A parabolic quantum dot with Rashba coupling in a magnetic field

An electron in the continuum plane has H = ½π² + 18r² + 0.25(σ_xπ_y − σ_yπ_x), with π = p + 1.75(−y, x) for a field B = 3.5, Pauli matrices σ and ħ = m = e = 1. Enclose E, the lowest level with J = L_z + σ_z/2 = −5/2.

Bounds, including intermediate ones, are rounded outwards (lower ones down, upper ones up). Relative gaps and percentages come from the printed numbers.

The Fock–Darwin frequencies are Ω = √(36 + 3.0625) = 6.25 and Ω ± B/2 = 8 and 4.5. With n₊ and n₋ circular quanta, L_z = n₊ − n₋ and the energy is 6.25 + 8n₊ + 4.5n₋. The coupling raises n₊ while turning ↑ to ↓, with the squared element (0.25·8)²(n₊ + 1)/6.25 = 0.64(n₊ + 1), and raises n₋ while turning ↓ to ↑, with 0.2025(n₋ + 1). The sector is a chain with energies aᵢ and bonds bᵢ from i to i + 1:
i | n₊, n₋, spin | aᵢ | bᵢ²
0 | 0, 2, ↓ | 15.25 | 0.6075
1 | 0, 3, ↑ | 19.75 | 0.64
2 | 1, 3, ↓ | 27.75 | 0.81
3 | 1, 4, ↑ | 32.25 | 1.28
4 | 2, 4, ↓ | 40.25 | 1.0125
5 | 2, 5, ↑ | 44.75 | 1.92

Read as a gauge field, the coupling costs 0.0625, and the diamagnetic inequality gives H ≥ 6 − 0.0625 = 5.9375. Completing a square on each mode instead leaves 6.25 − 0.08 for ↑ and 6.25 − 0.045 for ↓, so H ≥ 6.17.

Cutting the chain gives upper bounds. For lower bounds, Cauchy–Schwarz trades each bond b of the tail for shifts −w and −b²/w of its two sites. If the tail then stays above ε, there are at most as many levels below ε as negative pivots dᵢ = aᵢ − ε − bᵢ²/dᵢ₊₁.

Keep 3 sites, with w alternating between 0.048 and 0.052 from b₂ on. Site 3 becomes 32.25 − 0.052 − 0.81/0.048 ≥ 15.3230000, and site 4 becomes 40.25 − 0.048 − 1.28/0.052 ≥ 15.5866153. Every two sites these rise by 8.3 and 0.19. At ε = 15.1174083:
  d₂ = 12.6325917 − 0.048 ≈ 12.584592
  d₁ = 4.6325917 − 0.64/12.584592 ≈ 4.58173586
  d₀ = 0.1325917 − 0.6075/4.58173586 ≈ 0.000000032
With no negative pivots, E ≥ 15.1174083. The plain cut at ε = 15.1174138 has
  d₂ = 12.6325862
  d₁ = 4.6325862 − 0.64/12.632586 ≈ 4.58192357
  d₀ = 0.1325862 − 0.6075/4.58192357 ≈ −0.000000036
With one negative pivot, E ≤ 15.1174138.

Keep 4 sites, with w alternating between 0.052 and 0.035 from b₃ on. Site 4 becomes 40.25 − 0.035 − 1.28/0.052 ≥ 15.599615384, and site 5 becomes 44.75 − 0.052 − 1.0125/0.035 ≥ 15.769428571. Every two sites these rise by 0.19 and 6.7. At ε = 15.117408396:
  d₃ = 17.132591604 − 0.052 ≈ 17.0805916
  d₂ = 12.632591604 − 0.81/17.0805916 ≈ 12.585169359
  d₁ = 4.632591604 − 0.64/12.585169359 ≈ 4.58173809685
  d₀ = 0.132591604 − 0.6075/4.58173809685 ≈ 0.00000000074
With no negative pivots, E ≥ 15.117408396. The plain cut at ε = 15.117408414 has
  d₃ = 17.132591586
  d₂ = 12.632591586 − 0.81/17.1325916 ≈ 12.58531327
  d₁ = 4.632591586 − 0.64/12.58531327 ≈ 4.5817386604
  d₀ = 0.132591586 − 0.6075/4.5817386604 ≈ −0.00000000096
With one negative pivot, E ≤ 15.117408414.

In exact arithmetic, with gaps relative to the oscillator energy 6.25:
sites | first w | lower | upper | relative gap | seconds
1 | 0.14 | 15.10 | 15.26 | 0.026 | 0.03
2 | 0.052 | 15.1173 | 15.1189 | 2.6e-4 | 0.04
3 | 0.048 | 15.1174083 | 15.1174138 | 8.8e-7 | 0.04
4 | 0.052 | 15.117408396 | 15.117408414 | 2.9e-9 | 0.04

The eigenstate's weights on sites 0 to 3 are about 0.97176, 0.02812, 1.1e-4 and 3.2e-7 (uncertified). They give ⟨σ_z⟩ ≈ −0.944. Second-order perturbation theory from site 0 gives 15.25 − 0.6075/4.5 ≈ 15.11500, which is below the best lower bound by 0.039% of 6.25.

The lowest level at six values of J:
J | without the coupling | lower | upper
3/2 | 14.25 | 14.09277 | 14.09278
1/2 | 6.25 | 6.17062 | 6.17063
−1/2 | 6.25 | 6.20493 | 6.20494
−3/2 | 10.75 | 10.66075 | 10.66076
−5/2 | 15.25 | 15.11740 | 15.11741
−7/2 | 19.75 | 19.57484 | 19.57485
Of these, J = 1/2 is the lowest. Any other J has n₊ ≥ 2 or n₋ ≥ 4, so its quanta carry at least 16. Completing squares with a share 0.05 of that energy absorbs the coupling, and leaves at least 6.25 + 0.95·16 + min(−0.08/0.05, −0.045/0.05) ≥ 19.850, so J = 1/2 is the ground state.